Gap at charge neutrality of a Dirac cone in a hexagonal superlattice with plane group p31m

In the infinite plane, H = σ·p + U + mσz with p = −i∇ and

U = 0.6 C₁ + 0.2 C₂
m = 0.3
C₁ = sin(2x − y) − sin(x − 2y) − sin(x + y)
C₂ = cos(3x − 2y) + cos(3x − y) + cos(2x − 3y) + cos(2x + y) + cos(x − 3y) + cos(x + 2y)

The coordinates are the phases of the reciprocal basis vectors b₁ and b₂, the second anticlockwise of the first, and energies are in units of ħ|b₁| times the cone's velocity. Reciprocal vectors G = (h, j) have integer entries, and |G|² = h² + hj + j². Number the bands in order as …, −1, 1, …, continuing from the bare cones. Bound Δ = min E₁(k) − max E₋₁(k).

Bounds, including those on ‖W‖ and |k| below, are rounded outwards (lower ones down, upper ones up). Percentages and bounds on Δ come from the printed numbers.

Subdivision bounds the two entries of W = U + mσz: −1.34 ≤ 0.3 + 0.6 C₁ + 0.2 C₂ ≤ 1.87 and −1.94 ≤ −0.3 + 0.6 C₁ + 0.2 C₂ ≤ 1.27. So ‖W‖ ≤ 1.94.

H has no lowest level, so a truncated matrix A gives no bound by itself. In the window |E| < 0.54, and for |k| ≤ 0.578, an omitted wave keeps a margin d = |G| − 0.578 − 1.94 − 0.54. If every d is positive, the omitted block of H − E has an inverse between ±1/d, even while W is being switched on. So by the Schur complement, with N states kept, bands −1 and 1 lie between levels N/2 and N/2 + 1 of A − R and the same levels of A + R, where R = Σ W|p⟩⟨p|W/d over the omitted states. A bound counts only if it falls inside the window. Where a coarse search puts the edges:

states | least d | E₋₁ at Γ, in A | certified | E₁ at Γ, in A | certified
14 | (√3 − 0.578) − 2.48 ≈ −1.33 | −0.3000 | no bound | 0.3000 | no bound
38 | (√7 − 0.578) − 2.48 ≈ −0.41 | −0.2007 | no bound | 0.1995 | no bound
86 | (√13 − 0.578) − 2.48 ≈ 0.55 | −0.1783 | [−0.200, −0.152] | 0.1800 | [0.153, 0.203]
170 | (√25 − 0.578) − 2.48 ≈ 1.94 | −0.1756 | [−0.1769, −0.1742] | 0.1775 | [0.1761, 0.1787]
242 | (√36 − 0.578) − 2.48 ≈ 2.94 | −0.17529 | [−0.17540, −0.17517] | 0.17721 | [0.17710, 0.17731]

In A, E₋₁ is too low with 14, 38, 86 or 170 states, and E₁ is too high with 14, 38, 86 or 170 states. The lattice's symmetries, with the spin turned to match and time reversed for each reflection, leave 1/6 of the zone, a quadrilateral with corners Γ = (0, 0), M = (1/2, 0), M′ = (0, 1/2) and K = (1/3, 1/3).

k | bare cones | E₋₁ | E₁
Γ | 0, 0 | [−0.176, −0.175] | [0.177, 0.178]
M | −0.50, 0.50 | [−0.407, −0.405] | [0.408, 0.409]
K | −0.58, 0.58 | [−0.459, −0.457] | [0.461, 0.462]

A is affine in k. On a triangle, the top Ritz value of A + R in the centre's states up to band −1 is convex, and so greatest at a corner. Six triangles give E₋₁ ≤ −0.136:

corners | top Ritz value there
Γ, (0, 1/4), (1/6, 1/6) | −0.136, −0.250, −0.267
Γ, (1/4, 0), (1/6, 1/6) | −0.137, −0.248, −0.266
(0, 1/4), M′, (1/6, 1/6) | −0.255, −0.399, −0.266
(1/6, 1/6), M′, K | −0.270, −0.390, −0.442
(1/6, 1/6), M, K | −0.270, −0.383, −0.443
(1/4, 0), M, (1/6, 1/6) | −0.253, −0.394, −0.266

For E₁, add to A − R a large multiple of the projector on the centre's states up to band −1. By its rank, the least eigenvalue is still at most the level that bounds E₁. That is concave, and so least at a corner. Six triangles give E₁ ≥ 0.138:

corners | least eigenvalue there
Γ, (0, 1/4), (1/6, 1/6) | 0.138, 0.252, 0.269
Γ, (1/4, 0), (1/6, 1/6) | 0.138, 0.250, 0.268
(0, 1/4), M′, (1/6, 1/6) | 0.256, 0.402, 0.268
(1/6, 1/6), M′, K | 0.271, 0.393, 0.445
(1/6, 1/6), M, K | 0.272, 0.385, 0.445
(1/4, 0), M, (1/6, 1/6) | 0.255, 0.396, 0.267

Conversely, E₋₁ ≥ −0.17540 at Γ and E₁ ≤ 0.17731 there too, so Δ ≤ 0.35271. The slack is the distance to that, as a share of its size. Now bisect the worst cell repeatedly, each half keeping its parent's bound if that is better.

triangles | max E₋₁ ≤ | min E₁ ≥ | Δ ≥ | slack | time
6 + 6 | −0.136 | 0.138 | 0.274 | 22% | 1.8 s
24 + 24 | −0.17506 | 0.17699 | 0.35205 | 0.19% | 7.7 s

So 0.35205 ≤ Δ ≤ 0.35271. Discarding the cells whose bounds rule them out puts the maximum within 0.019 of Γ and the minimum within 0.019 of Γ, up to symmetry.